From DQG towards DQG+T1+T2, one inequality at a time: acetyl fluoride (C₂H₃FO), (6e, 6o)

The model geometry is Cs, with these bond lengths in Å: C1–C2 1.48; C2–F 1.37; C2–O 1.18; C1–H1, C1–H2 1.09; C1–H3 1.09. Angles: F–C2–C1 110°, O–C2–C1 131°, H3–C1–C2 110°, H1–C1–C2 109°. Dihedrals: H1–C1–C2–F 59°, H3–C1–C2–F 180°, O–C2–C1–H3 0°. H is the Coulomb Hamiltonian of 6 electrons in the 6 natural orbitals of a ¹A′ CASSCF/cc-pVDZ solution, with 13 inner orbitals (11 a′, 2 a″) kept full. This finite model is defined by its integrals in double precision, and its lower bounds say nothing about the continuum.

Orbitals (Cs labels; main atomic weights):
1 (a′): σ(C1–H3); C1 2p 45%, H3 1s 41%
2 (a′): σ(C2–O); O 2p 61%, C2 2p 21%
3 (a″): π(C2–O); O 2p 66%, C2 2p 31%
4 (a″): π*(C2–O); C2 2p 58%, O 2p 31%
5 (a′): σ*(C2–O); C2 2s 24%, C2 2p 22%, O 2p 20%, non-valence 10%
6 (a′): σ*(C1–H3); H3 1s 49%, C1 2p 27%

The determinant Φ with occupations |222000⟩ lies at −251.8127 hartree. E is H's lowest singlet eigenvalue, in millihartree (mEh) from there, and −E will be called the correlation energy. Starting from the DQG lower bound, how much does each short violated inequality of type T1 or T2 buy?

Energy bounds are rounded outwards (lower ones down, upper ones up). The gaps and percentages that follow come from the printed numbers.

⟨H⟩ is linear in the one- and two-electron density matrices (the moments), so its minimum under conditions that every state obeys is a lower bound, here certified in interval arithmetic. The minimizing moments are called the optimum. With annihilators a, occupations n = a†a and their total N, ⟨B†B⟩ ≥ 0 for any linear combination B of monomials aa (D), a†a† (Q) or a†a (G). For aaa (T1) or a†aa (T2), the three-electron terms cancel in ⟨B†B + BB†⟩ ≥ 0. The moments are spin-invariant, and obey the sum rules ⟨X(N − 6)⟩ = ⟨XS_z⟩ = 0 for X = 1 or a†a.

Full CI (95 ¹A′ functions) gives a state Ψ with the leading weights |222000⟩ 0.956, |220200⟩ 0.020, |211110⟩ 0.0091, |022002⟩ 0.0063, |202020⟩ 0.0028, |022011⟩ 0.0014 and occupations 1.983, 1.981, 1.948, 0.052, 0.019, 0.017. Ψ proves E ≤ −84.4689 and is numerically exact, so a lower bound's gap to that is its own slack. DQG gives E ≥ −86.005, a gap of 1.8% of the correlation energy, and DQG+T1+T2 gives E ≥ −84.5104 (0.049%, in 0.8 s). Each step below finds a few monomials that expose a violation in the last optimum, imposes the condition on all their combinations (a small block of its matrix), and minimizes again. Progress is given as a share of the way from DQG to DQG+T1+T2. Moments are uncertified, and those of the DQG optimum include the occupations 1.982, 1.980, 1.945, 0.056, 0.020, 0.017.

Step 1. The optimum violates T2 on orbitals 2 [σ(C2–O)], 3 [π(C2–O)] and 4 [π*(C2–O)]. Take B₁ = a†₂↓a₄↓a₃↑ and B₂ = a†₂↑a₄↑a₃↑ (braces are anticommutators).
rounded mean of | Ψ | DQG
{B₁†, B₁} = (1−n₂↓)n₃↑n₄↓ + n₂↓(1−n₃↑)(1−n₄↓) = n₂↓ − n₂↓n₃↑ − n₂↓n₄↓ + n₃↑n₄↓ | 0.0034 | 0.0020
{B₂†, B₂} = (1−n₂↑)n₃↑n₄↑ + n₂↑(1−n₃↑)(1−n₄↑) | 0.0012 | 0.0008
{B₁†, B₂} = −[n₃↑ + (1−n₃↑)]a†₂↑a†₄↓a₄↑a₂↓ = −a†₂↑a†₄↓a₄↑a₂↓ | −0.0015 | −0.0018
In the last column the cross term's size exceeds the Cauchy–Schwarz limit √(0.0020×0.0008) = 0.0013. For B = B₁ + B₂, ⟨B†B + BB†⟩ = 0.0020 + 0.0008 − 2×0.0018 = −0.0008, against 0.0016 in Ψ. Then E ≥ −85.984, up by 0.021, and 1.4% of the way.

Step 2. The optimum violates T2 on orbitals 2 [σ(C2–O)], 3 [π(C2–O)], 4 [π*(C2–O)] and 5 [σ*(C2–O)]. Take B₁ = a†₄↓a₅↑a₄↑ and B₂ = a†₂↓a₄↑a₃↑.
rounded mean of | Ψ | after step 1
{B₁†, B₁} = n₄↑(1−n₄↓)n₅↑ + (1−n₄↑)n₄↓(1−n₅↑) = n₄↓ − n₄↑n₄↓ + n₄↑n₅↑ − n₄↓n₅↑ | 0.0031 | 0.0031
{B₂†, B₂} = (1−n₂↓)n₃↑n₄↑ + n₂↓(1−n₃↑)(1−n₄↑) | 0.0004 | −0.0002
{B₁†, B₂} = −[n₄↑ + (1−n₄↑)]a†₂↓a†₅↑a₄↓a₃↑ = −a†₂↓a†₅↑a₄↓a₃↑ | −0.0010 | −0.0012
The last column's −0.0002 for B₂ is already impossible, and the cross term makes it worse. For B = B₁ + 2B₂, ⟨B†B + BB†⟩ = 0.0031 − 4×0.0002 − 4×0.0012 = −0.0025, against 0.0007 in Ψ. Then E ≥ −85.951, up by 0.033, and 3.6% of the way.

Step 3. The optimum violates T2 on orbitals 1 [σ(C1–H3)], 2 [σ(C2–O)], 3 [π(C2–O)], 4 [π*(C2–O)] and 6 [σ*(C1–H3)]. Take B₁ = a†₃↓a₂↓a₁↑ and B₂ = a†₄↓a₆↓a₁↑.
rounded mean of | Ψ | after step 2
{B₁†, B₁} = n₁↑n₂↓(1−n₃↓) + (1−n₁↑)(1−n₂↓)n₃↓ = n₃↓ + n₁↑n₂↓ − n₁↑n₃↓ − n₂↓n₃↓ | 0.0246 | 0.0254
{B₂†, B₂} = n₁↑(1−n₄↓)n₆↓ + (1−n₁↑)n₄↓(1−n₆↓) | 0.0010 | 0.0002
{B₁†, B₂} = [n₁↑ + (1−n₁↑)]a†₂↓a†₄↓a₆↓a₃↓ = a†₂↓a†₄↓a₆↓a₃↓ | −0.0036 | −0.0037
In the last column the cross term's size exceeds the Cauchy–Schwarz limit √(0.0254×0.0002) = 0.0023. For B = B₁ + 5B₂, ⟨B†B + BB†⟩ = 0.0254 + 25×0.0002 − 10×0.0037 = −0.0066, against 0.0136 in Ψ. Then E ≥ −85.951, with no visible gain.

Step 4. The optimum violates T2 on orbitals 2 [σ(C2–O)], 5 [σ*(C2–O)] and 6 [σ*(C1–H3)]. Take B₁ = a†₅↓a₆↑a₂↑ and B₂ = a†₆↓a₆↑a₂↑.
rounded mean of | Ψ | after step 3
{B₁†, B₁} = n₂↑(1−n₅↓)n₆↑ + (1−n₂↑)n₅↓(1−n₆↑) = n₅↓ − n₂↑n₅↓ + n₂↑n₆↑ − n₅↓n₆↑ | 0.01016 | 0.00802
{B₂†, B₂} = n₂↑n₆↑(1−n₆↓) + (1−n₂↑)(1−n₆↑)n₆↓ | 0.00114 | 0.00083
{B₁†, B₂} = −[n₂↑n₆↑ − (1−n₂↑)(1−n₆↑)]a†₆↓a₅↓ = (1 − n₂↑ − n₆↑)a†₆↓a₅↓ | 0.00328 | 0.00309
In the last column the cross term's size exceeds the Cauchy–Schwarz limit √(0.00802×0.00083) = 0.00258. For B = B₁ − 2B₂, ⟨B†B + BB†⟩ = 0.00802 + 4×0.00083 − 4×0.00309 = −0.00102, against 0.00160 in Ψ. Then E ≥ −85.951, with no visible gain.

Step 5. The optimum violates T2 on orbitals 2 [σ(C2–O)], 3 [π(C2–O)], 4 [π*(C2–O)], 5 [σ*(C2–O)] and 6 [σ*(C1–H3)]. Take B₁ = a†₄↓a₆↑a₂↑, B₂ = a†₂↓a₃↑a₂↑ and B₃ = a†₄↓a₅↑a₂↑.
rounded mean of | Ψ | after step 4
{B₁†, B₁} = n₂↑(1−n₄↓)n₆↑ + (1−n₂↑)n₄↓(1−n₆↑) = n₄↓ − n₂↑n₄↓ + n₂↑n₆↑ − n₄↓n₆↑ | 0.01065 | 0.00721
{B₂†, B₂} = n₂↑(1−n₂↓)n₃↑ + (1−n₂↑)n₂↓(1−n₃↑) | 0.00318 | 0.00305
{B₃†, B₃} = n₂↑(1−n₄↓)n₅↑ + (1−n₂↑)n₄↓(1−n₅↑) | 0.00167 | 0.00136
{B₁†, B₂} = [n₂↑ + (1−n₂↑)]a†₂↓a†₆↑a₄↓a₃↑ = a†₂↓a†₆↑a₄↓a₃↑ | 0.00031 | 0.00100
{B₁†, B₃} = [n₂↑(1−n₄↓) − (1−n₂↑)n₄↓]a†₆↑a₅↑ = (n₂↑ − n₄↓)a†₆↑a₅↑ | −0.00341 | −0.00324
{B₂†, B₃} = [n₂↑ + (1−n₂↑)]a†₃↑a†₄↓a₅↑a₂↓ = a†₃↑a†₄↓a₅↑a₂↓ | 0.00099 | 0.00089
For B = B₁ − B₂ + 2B₃, the last column gives ⟨B†B + BB†⟩ = 0.00721 + 0.00305 + 4×0.00136 − 2×0.00100 − 4×0.00324 − 4×0.00089 = −0.00282, against 0.00229 in Ψ. Then E ≥ −85.929, up by 0.022, and 5.1% of the way.

Step 6. The optimum violates T2 on orbitals 2 [σ(C2–O)], 3 [π(C2–O)], 4 [π*(C2–O)] and 5 [σ*(C2–O)]. Take B₁ = a†₄↓a₅↑a₃↑, B₂ = a†₃↓a₃↑a₂↑ and B₃ = a†₂↓a₄↑a₃↑.
rounded mean of | Ψ | after step 5
{B₁†, B₁} = n₃↑(1−n₄↓)n₅↑ + (1−n₃↑)n₄↓(1−n₅↑) = n₄↓ − n₃↑n₄↓ + n₃↑n₅↑ − n₄↓n₅↑ | 0.02467 | 0.02606
{B₂†, B₂} = n₂↑n₃↑(1−n₃↓) + (1−n₂↑)(1−n₃↑)n₃↓ | 0.00297 | 0.00253
{B₃†, B₃} = (1−n₂↓)n₃↑n₄↑ + n₂↓(1−n₃↑)(1−n₄↑) | 0.00039 | 0.00030
{B₁†, B₂} = −[n₃↑ + (1−n₃↑)]a†₃↓a†₅↑a₄↓a₂↑ = −a†₃↓a†₅↑a₄↓a₂↑ | 0.00726 | 0.00758
{B₁†, B₃} = [n₃↑ + (1−n₃↑)]a†₂↓a†₅↑a₄↓a₄↑ = a†₂↓a†₅↑a₄↓a₄↑ | 0.00006 | 0.00040
{B₂†, B₃} = −[n₃↑ + (1−n₃↑)]a†₂↑a†₂↓a₄↑a₃↓ = −a†₂↑a†₂↓a₄↑a₃↓ | 0.00000 | 0.00085
For B = B₁ − 3B₂ + 3B₃, the last column gives ⟨B†B + BB†⟩ = 0.02606 + 9×0.00253 + 9×0.00030 − 6×0.00758 + 6×0.00040 − 18×0.00085 = −0.00685, against 0.01171 in Ψ. Then E ≥ −85.924, up by 0.005, and 5.4% of the way.

Step 7. The optimum violates T2 on orbitals 2 [σ(C2–O)], 3 [π(C2–O)], 5 [σ*(C2–O)] and 6 [σ*(C1–H3)]. Take B₁ = a†₅↓a₆↑a₂↑, B₂ = a†₃↓a₃↑a₂↑ and B₃ = a†₅↓a₅↑a₂↑.
rounded mean of | Ψ | after step 6
{B₁†, B₁} = n₂↑(1−n₅↓)n₆↑ + (1−n₂↑)n₅↓(1−n₆↑) = n₅↓ − n₂↑n₅↓ + n₂↑n₆↑ − n₅↓n₆↑ | 0.01016 | 0.00895
{B₂†, B₂} = n₂↑n₃↑(1−n₃↓) + (1−n₂↑)(1−n₃↑)n₃↓ | 0.00297 | 0.00255
{B₃†, B₃} = n₂↑n₅↑(1−n₅↓) + (1−n₂↑)(1−n₅↑)n₅↓ | 0.00200 | 0.00164
{B₁†, B₂} = [n₂↑ + (1−n₂↑)]a†₃↓a†₆↑a₅↓a₃↑ = a†₃↓a†₆↑a₅↓a₃↑ | 0.00042 | 0.00055
{B₁†, B₃} = [n₂↑(1−n₅↓) − (1−n₂↑)n₅↓]a†₆↑a₅↑ = (n₂↑ − n₅↓)a†₆↑a₅↑ | −0.00314 | −0.00295
{B₂†, B₃} = [n₂↑ + (1−n₂↑)]a†₃↑a†₅↓a₅↑a₃↓ = a†₃↑a†₅↓a₅↑a₃↓ | 0.00138 | 0.00159
For B = B₁ − 2B₂ + 3B₃, the last column gives ⟨B†B + BB†⟩ = 0.00895 + 4×0.00255 + 9×0.00164 − 4×0.00055 − 6×0.00295 − 12×0.00159 = −0.00507, against 0.00296 in Ψ. Then E ≥ −85.908, up by 0.016, and 6.5% of the way.

Step 8. The optimum violates T1 on orbitals 1 [σ(C1–H3)], 2 [σ(C2–O)], 5 [σ*(C2–O)] and 6 [σ*(C1–H3)]. Take B₁ = a₅↓a₂↑a₁↑ and B₂ = a₆↓a₂↑a₁↑.
rounded mean of | Ψ | after step 7
{B₁†, B₁} = n₁↑n₂↑n₅↓ + (1−n₁↑)(1−n₂↑)(1−n₅↓) = 1 − n₁↑ − n₂↑ − n₅↓ + n₁↑n₂↑ + n₁↑n₅↓ + n₂↑n₅↓ | 0.00465 | 0.00444
{B₂†, B₂} = n₁↑n₂↑n₆↓ + (1−n₁↑)(1−n₂↑)(1−n₆↓) | 0.00046 | 0.00007
{B₁†, B₂} = [n₁↑n₂↑ − (1−n₁↑)(1−n₂↑)]a†₅↓a₆↓ = −(1 − n₁↑ − n₂↑)a†₅↓a₆↓ | 0.00136 | 0.00156
In the last column the cross term's size exceeds the Cauchy–Schwarz limit √(0.00444×0.00007) = 0.00056. For B = B₁ − 2B₂, ⟨B†B + BB†⟩ = 0.00444 + 4×0.00007 − 4×0.00156 = −0.00152, against 0.00105 in Ψ. Then E ≥ −85.907, up by 0.001, and 6.6% of the way.

Some later steps, taken in the same way:
step | type | the block's lowest eigenvalue | E ≥ | of the way | gap over −E
10 | T1 | −0.00030 | −85.896 | 7.3% | 1.7%
15 | T1 | −0.00058 | −85.843 | 11% | 1.6%
20 | T1 | −0.00028 | −85.834 | 11% | 1.6%
30 | T2 | −0.00012 | −85.665 | 23% | 1.4%
40 | T1 | −0.000080 | −85.573 | 29% | 1.3%

At step 10, withdrawing the block of step 1, 2, 3, 4, 5, 6, 7 or 8 would cost 0.019, 0.004, under 0.001, under 0.001, 0.003, 0.005, 0.020 or under 0.001 mEh. After step 40, the whole matrices still have an eigenvalue of −0.0010 in T1 and −0.0042 in T2.